Classical Heisenberg spins on the honeycomb bilayer, with J₁, J₁′, J₂ and J₄

The infinite honeycomb bilayer consists of the integer points (x, y, z) with z = 0 or 1 and x − y not divisible by 3, with metric R² = x² + xy + y² + z². Each site has a classical unit vector S in three dimensions, and H = Σ J Sᵢ·Sⱼ, counting each pair once, with couplings labelled by symmetry class.

class | R² | example | pairs per site
1 | 1 | (1,0,0) to (0,1,0), Δz = 0 | 3/2
1′ | 1 | (1,0,0) to (1,0,1), Δz = ±1 | 1/2
2 | 2 | (0,1,0) to (1,0,1) | 3/2
4 | 4 | (0,1,0) to (2,0,1), Δz = ±1 | 3

Bound the ground-state energy per site, E₀, for (J₁, J₁′, J₂, J₄) = (3, 3, −1, −1), (12, 5, −6, −4), (12, 7, 1, 3) and (−3, 1, 2, −1).

Decimal bounds are rounded outwards (lower ones down, upper ones up). Gaps come from the printed bounds.

The Luttinger–Tisza method relaxes |S| = 1 on every site to ⟨|S|²⟩ = 1 on average. The energy is then a quadratic form in Fourier modes, so E₀ ≥ min λ(k), where λ is the lowest eigenvalue of Λ = ½ Σ J e^(ik·r), summed over the separations r from one sublattice to another. Here k·r = ux + vy, and the sublattices are those of (0,1,0), (0,1,1), (1,0,0) and (1,0,1). The nonzero upper entries are
Λ₁₂ = Λ₃₄ = (1/2)J₁′ + J₄(cos(2u−v) + cos(u+v) + cos(u−2v))
Λ₁₃ = Λ₂₄ = (1/2)J₁(e^(i(u−v)) + e^(iv) + e^(−iu))
Λ₁₄ = Λ₂₃ = (1/2)J₂(e^(i(u−v)) + e^(iv) + e^(−iu))

Symmetric points of the zone, with some exact eigenvalues, are:
k₁ = (0°, 0°): (3J₁ − J₁′ − 3J₂ − 6J₄)/2, (3J₂ − 3J₁ − J₁′ − 6J₄)/2, (J₁′ + 6J₄ − 3J₁ − 3J₂)/2, (3J₁ + J₁′ + 3J₂ + 6J₄)/2
k₂ = (120°, 0°): (J₁′ − 3J₄)/2 (×2), (3J₄ − J₁′)/2 (×2)
k₃ = (120°, 60°): (J₁′ − J₁ − J₂ − 2J₄)/2, (J₁ + J₁′ + J₂ − 2J₄)/2, (J₁ − J₁′ − J₂ + 2J₄)/2, (J₂ + 2J₄ − J₁ − J₁′)/2

For (3, 3, −1, −1), in terms of each class's mean C = ⟨Sᵢ·Sⱼ⟩, the energy per site is E = (9/2)C₁ + (3/2)C₁′ − (3/2)C₂ − 3C₄ ≥ −21/2. A squared sum of the spins a, b, c, … of a cluster is never negative, and averaging it over the cluster's symmetry images constrains these means. Brackets give the classes of its pairs. Elaborate squares can do better than simple ones, but are listed only where they match the best bound from λ.
On the square a (1,0,0), b (0,1,0), c (1,0,1), d (0,1,1) [ab, cd in class 1; ac, bd in 1′; ad, bc in 2], ⟨|a + b + c + d|²⟩ = 4 + 4C₁ + 4C₁′ + 4C₂, so L₁ = 1 + C₁ + C₁′ + C₂ ≥ 0.
On the 5-site cluster a (1,−1,0), b (1,0,0), c (0,1,0), d (1,0,1), e (2,0,1) [ab, bc, de in 1; bd in 1′; ad, be, cd in 2; ac in a further class 3, with R² = 3; ae, ce in 4], ⟨|a + b + c − d − e|²⟩ = 5 + 6C₁ − 2C₁′ − 6C₂ − 4C₄ + 2C₃ ≥ 0. On a (1,−1,0), b (1,0,0), c (2,0,0), d (0,1,0), e (1,0,1), f (0,1,1) [ab, bc, bd, ef in 1; be, df in 1′; ae, bf, ce, de in 2; ac, ad, cd in 3; af, cf in 4], ⟨|d + e + 2f − a − b − c|²⟩ = 9 + 6C₁ + 2C₁′ − 6C₂ − 8C₄ − 2C₃ ≥ 0. Adding these two cancels C₃ and leaves 14 + 12C₁ − 12C₂ − 12C₄ ≥ 0, or L₂ = 7 + 6C₁ − 6C₂ − 6C₄ ≥ 0. So E + 5 = (3/2)L₁ + (1/2)L₂ ≥ 0.
In floating point, λ = −9/2, −3, −9/2 at the symmetric points. The least found is −5, at k = (60°, 0°).
Coplanar spins at azimuth k·r + φ on the site at r (one φ for each sublattice), with k = (0°, 60°), φ = (0°, 180°, 180°, 0°), all at polar angle 90° (as whenever none is given), have C = (−2/3, −1, 2/3, −1/6) and E = −5. So E₀ = −5. Relative to the size of the upper bound, the gaps were 110% (bonds) and 0 (squares). The lower bound used only ⟨|S|²⟩ = 1, so it holds for every mode. The uniform mode has eigenvalue 3/2, so at magnetization M, E ≥ −5 + (13/2)M², and a field h ≥ 13, which adds −hM, saturates the spins.

For (12, 5, −6, −4), E = 18C₁ + (5/2)C₁′ − 9C₂ − 12C₄ ≥ −83/2.
On the tetrahedron a (1,0,0), b (0,1,0), c (1,0,1), d (2,0,1) [ab, cd in 1; ac in 1′; ad, bc in 2; bd in 4], ⟨|a + b − c − d|²⟩ = 4 + 4C₁ − 2C₁′ − 4C₂ − 2C₄, so L₃ = 2 + 2C₁ − C₁′ − 2C₂ − C₄ ≥ 0.
On (1,0,0), (0,1,0), (2,0,1) [ab in 1; ac in 2; bc in 4], ⟨|a + 2b − c|²⟩ = 6 + 4C₁ − 2C₂ − 4C₄, so L₄ = 3 + 2C₁ − C₂ − 2C₄ ≥ 0. So E + 481/24 = (17/4)L₁ + (37/24)L₂ + (7/4)L₃ + (1/2)L₄ ≥ 0.
Here λ = −37/2, −17/2, −31/2 at the symmetric points. The least found is −149/8, at k = (43°, −13.9°). A grid of N steps along each reciprocal period misses at most B(2π/N)²/8, where B sums bounds on Λ's second derivatives in those phases. With B = 28, the grids N = 8, 64, 8192 (refined only where needed, in interval arithmetic) have the least λ = −18.6246, −18.6249, −149/8, and so prove E₀ ≥ −20.8, −18.659, −18.6251, in 5 s.
Coplanar spins with k = (0°, −51.3°), φ = (0°, 180°, 180°, 0°) have C = (−0.75016177, −1, 0.75016177, −0.34411402) and E ≤ −18.6249. So −18.6251 ≤ E₀ ≤ −18.6249. The gaps were 123% (bonds), 7.6% (squares) and 0.0011% (Luttinger–Tisza, all from the grid and rounding).

For (12, 7, 1, 3), E = 18C₁ + (7/2)C₁′ + (3/2)C₂ + 9C₄ ≥ −32. Better, E + 29 = (3/2)L₁ + (33/2)(1 + C₁) + 2(1 + C₁′) + 9(1 + C₄) ≥ 0.
Here λ = −29, −1, −6 at the symmetric points. The least found is −29, at k₁.
Collinear spins with k = (0°, 0°), φ = (0°, 180°, 180°, 0°) have C = (−1, −1, 1, −1) and E = −29. So E₀ = −29. The gaps were 10% (bonds) and 0 (squares).

For (−3, 1, 2, −1), E = −(9/2)C₁ + (1/2)C₁′ + 3C₂ − 3C₄ ≥ −11.
On the sites of L₃, ⟨|b + c − a − d|²⟩ = 4 − 4C₁ − 2C₁′ + 4C₂ − 2C₄, so L₅ = 2 − 2C₁ − C₁′ + 2C₂ − C₄ ≥ 0.
On the sites of L₁, ⟨|b + d − a − c|²⟩ = 4 − 4C₁ + 4C₁′ − 4C₂, so L₆ = 1 − C₁ + C₁′ − C₂ ≥ 0.
On the sites of L₄, ⟨|2a − b + c|²⟩ = 6 − 4C₁ + 4C₂ − 2C₄, so L₇ = 3 − 2C₁ + 2C₂ − C₄ ≥ 0.
On the sites of L₄, L₈ = ⟨|a − b + c|²⟩ = 3 − 2C₁ + 2C₂ − 2C₄ ≥ 0. So E + 49/8 = (1/4)L₅ + (3/4)L₆ + (1/2)L₇ + (9/8)L₈ ≥ 0.
Here λ = −5, −2, −4 at the symmetric points. The least found is −41/8, at k = (32.7°, −13.8°). With B = 22/3, the grids N = 8, 64, 8192 have the least λ = −5.1213, −5.1250, −41/8, and so prove E₀ ≥ −5.69, −5.1339, −5.1251, in 5 s.
Coplanar spins with k = (0°, −41.4°), φ = (0°, 180°, 0°, 180°) have C = (0.833407, −1, −0.833407, −0.541852) and E ≤ −5.1249. So −5.1251 ≤ E₀ ≤ −5.1249. The gaps were 115% (bonds), 20% (squares) and 0.0039% (Luttinger–Tisza, all from the grid and rounding).